The mixture A₅B₂ in a one-dimensional trap, with contact forces

Five bosons A of mass 1 and two bosons B of mass 3 move in ℝ, each with p²/2m + ½mx² (ħ = ω = 1). A pair at distance r has V = 0 for AA, V = −0.3δ(r) for AB and V = −0.2δ(r) for BB. E is the ground-state energy.

Bounds, including those on the pairs' levels, are rounded outwards (lower ones down, upper ones up). The gap and percentages come from the printed numbers.

The total mass is 5 + 6 = 11. Post's identity makes H − 1/2 a sum of pair terms ½wp² + ½kr² + V, with k = mm′/11 and w = (m + m′)²/(11mm′). For gδ(r) the lowest level is η√(wk), where 2Γ(¾ − η/2)/Γ(¼ − η/2) = −γ and γ = g/(w³k)^¼.
pair | number | k | w | √(wk) | γ | η | level ≥
AA | 10 | 1/11 | 4/11 | 0.1818 | 0 | 0.5000 | 0.0909
AB | 10 | 3/11 | 16/33 | 0.3636 | −0.7145 | −0.0368 | −0.0134
BB | 1 | 9/11 | 4/11 | 0.5455 | −0.44907 | 0.1970 | 0.1074
So E ≥ 0.5 + 10 × 0.0909 − 10 × 0.0134 + 0.1074 = 1.3824.

The internal kinetic energy of A₅ and B₂ can be reshared, since any normalized mix of pᵢ − P/N, pⱼ − P′/N′ and two species' relative momentum is conjugate to r, with P and P′ their total momenta. A share s from N bosons of total mass M gives like pairs w = 4s/M, and n unlike pairs √w = Σ√(s(N − 1)²/Mn) + √((M + M′)²/11MM′n). A gives 0.22 (was 5/11) to AA and 0.78 (was 6/11) to AB; B gives 0.52 (was 5/11) to AB and 0.48 (was 6/11) to BB (10 ms to optimize).
pair | w, rounded down | √(wk) | γ | η | level ≥
AA | 0.22 × 4/5 ≥ 0.17600 | 0.1265 | 0 | 0.5000 | 0.0632
AB | [√(0.78 × 8/25) + √(0.52 × 1/60) + √(11/300)]² ≥ 0.61493 | 0.4095 | −0.5978 | 0.0716 | 0.0293
BB | 0.48 × 2/3 ≥ 0.32000 | 0.5117 | −0.4943 | 0.1603 | 0.0820
Now E ≥ 0.5 + 10 × 0.0632 + 10 × 0.0293 + 0.0820 = 1.5070.

From above take exp(−½Σar²), with a = 0.096 for AA, 0.41 for AB and 1.1 for BB. A pair has ⟨r²⟩ = (1/2)R and ⟨δ⟩ = 1/√(πR), where R is its resistance in a network of conductances a. Modes within A have stiffness 5 × 0.096 + 2 × 0.41 = 1.3 and within B have stiffness 5 × 0.41 + 2 × 1.1 = 4.25. Energies are rounded up.
pair | R | (1/4)a(1/m + 1/m′) | (1/4)kR | ⟨V⟩ | all such pairs
AA | 2/1.3 ≈ 1.538 | 0.0480 | 0.0350 | 0 | 0.8300
AB | (4/5)/1.3 + (1/2)/4.25 + 1/4.100 ≈ 0.9769 | 0.1367 | 0.0667 | −0.1712 | 0.3220
BB | 2/4.25 ≈ 0.4706 | 0.1834 | 0.0963 | −0.1644 | 0.1153
With the centre of mass, E ≤ 1.7673.

So 1.5070 ≤ E ≤ 1.7673. The gap 0.2603 is 14% of the trial state's Σ|⟨V⟩| = 1.88, and resharing closed 32% of Post's. Gaussians of the unrounded widths overshoot the reshared levels by totals of 0.0040 for AA, 0.2356 for AB and 0.0199 for BB, leaving 0.0008 for the trial state's extra kinetic energy and rounding.

Changing only AB gives:
V for AB | A's share to AB | Post | reshared | upper
0.3δ(r) | 0.51 | 4.458 | 4.470 | 4.744
−0.15δ(r) | 0.67 | 2.489 | 2.510 | 2.591
−0.6δ(r) | 0.921 | −1.836 | −1.032 | −0.116